4 to 21 fermions held together by springs and Coulomb repulsion in two dimensions

N identical fermions move in the two-dimensional continuum at zero total momentum, with H = Σpᵢ²/2m + Σv(rᵢⱼ) over all pairs and v(r) = r² + 3/r. Units are ħ = m = 1. All have the same spin. Bound the bottom E of the spectrum for N = 4, 6, 8 and 21.

Bounds are rounded outwards (lower ones down, upper ones up). Gaps come from the printed numbers.

Pairs. At zero total momentum H is the sum over pairs of ap² + v with a = 2/N (Hall–Post), so an even pair is above that operator's lowest even level, and an odd pair above its lowest odd one. Here every pair is odd.
Stars. H is also half the sum, over each choice of a central particle, of the others moving independently around it in ap² + v with a = 1/(N − 1) (Lévy-Leblond). They must fill its levels by Pauli's rule. Let Fₙ be the sum of the lowest n states; labels such as 1p count the levels within a partial wave. A spin state with n particles then contributes [(N − n)Fₙ + nFₙ₋₁]/2.
Upper bounds come from determinants of oscillator orbitals, the lowest being exp(−r²/2s), filled in the order x, y, xx, xy, …. With Q quanta, their internal kinetic energy is (Q + (N − 1))/2s, and their potential energy is a sum of Talmi integrals Iₖ, the means of v in the densities r²ᵏ exp(−r²/2s). As v is convex in r², any tangent α + λr² lies below it, and that solvable problem bounds E from the same side (envelope theory).

N = 4. At a = 1/2 the even and odd levels are at least 5.126 and 5.541. So E ≥ 6 × 5.541 ≥ 33.24. At a = 1/3 the lowest states are at or above 4.913 (1s) and 5.189 (1p ×2), so E ≥ 2 F₃ = 2 × 15.291 ≥ 30.58. The determinant has Q = 4 and ⟨H⟩ = 3.5/s + (25/4)I₁ − (5/2)I₂ + (9/4)I₃. At s = 0.514, I₀, I₁, … ≈ 6.2724, 4.6782, 5.0507, 5.7509, so ⟨H⟩ ≈ 6.809 + 29.552 and E ≤ 36.37. The tangent at r = 1.49 has α ≈ 3.020 and λ ≈ 0.5465, so E ≥ 6α + 7√(8λ) ≥ 32.75.

N = 6. At a = 1/3 the even and odd levels are at least 4.913 and 5.189. So E ≥ 15 × 5.189 ≥ 77.83. At a = 1/5 the lowest states are at or above 4.695 (1s), 4.859 (1p ×2) and 5.279 (1d ×2), so E ≥ 3 F₅ = 3 × 24.971 ≥ 74.91. The determinant has Q = 8 and ⟨H⟩ = 6.5/s + 15I₁ − 9I₂ + 9I₃. At s = 0.441, I₀, I₁, … ≈ 6.544, 4.595, 4.769, 5.297, so ⟨H⟩ ≈ 14.74 + 73.68 and E ≤ 88.42. The tangent at r = 1.45 has α ≈ 3.103 and λ ≈ 0.5080, so E ≥ 15α + 13√(12λ) ≥ 78.64.

N = 8. At a = 1/4 the even and odd levels are at least 4.784 and 4.990. So E ≥ 28 × 4.990 ≥ 139.7. At a = 1/7 the lowest states are at or above 4.578 (1s), 4.695 (1p ×2), 5.005 (1d ×2) and 5.445 (1f ×2), so E ≥ 4 F₇ = 4 × 34.868 ≥ 139.4. The determinant has Q = 14 and ⟨H⟩ = 10.5/s + (1807/64)I₁ − (463/16)I₂ + (1341/32)I₃ − (415/16)I₄ + (815/64)I₅. At s = 0.386, I₀, I₁, … ≈ 6.824, 4.570, 4.585, 4.979, 5.515, 6.121, so ⟨H⟩ ≈ 27.20 + 139.91 and E ≤ 167.2. The tangent at r = 1.45 has α ≈ 3.103 and λ ≈ 0.5080, so E ≥ 28α + 21√(16λ) ≥ 146.7.

N = 21. At a = 2/21 the even and odd levels are at least 4.461 and 4.538. So E ≥ 210 × 4.538 ≥ 952.9. At a = 1/20 the lowest states are at or above 4.316 (1s), 4.355 (1p ×2), 4.470 (1d ×2), 4.648 (1f ×2), 4.875 (1g ×2), 5.102 (2s), 5.141 (1h ×2), 5.145 (2p ×2), 5.269 (2d ×2), 5.436 (1i ×2) and 5.457 (2f ×2), so E ≥ 10.5 F₂₀ = 10.5 × 99.010 ≥ 1039.6. The determinant has Q = 70 and ⟨H⟩ = 45/s + ⟨V⟩. At s = 0.253, ⟨H⟩ ≈ 177.9 + 1080.2 and E ≤ 1258.1. The tangent at r = 1.42 has α ≈ 3.169 and λ ≈ 0.4761, so E ≥ 210α + 90√(42λ) ≥ 1067.9.

Summary. The first bound puts every pair in the even level. The gap is between the best lower bound and the upper one, relative to the trial state's kinetic energy.
N | no Pauli rule | parity | stars | envelope | upper bound | gap
4 | 30.75 | 33.24 | 30.58 | 32.75 | 36.37 | 46% (parity)
6 | 73.69 | 77.83 | 74.91 | 78.64 | 88.42 | 66% (envelope)
8 | 133.9 | 139.7 | 139.4 | 146.7 | 167.2 | 75% (envelope)
21 | 936.8 | 952.9 | 1039.6 | 1067.9 | 1258.1 | 107% (envelope)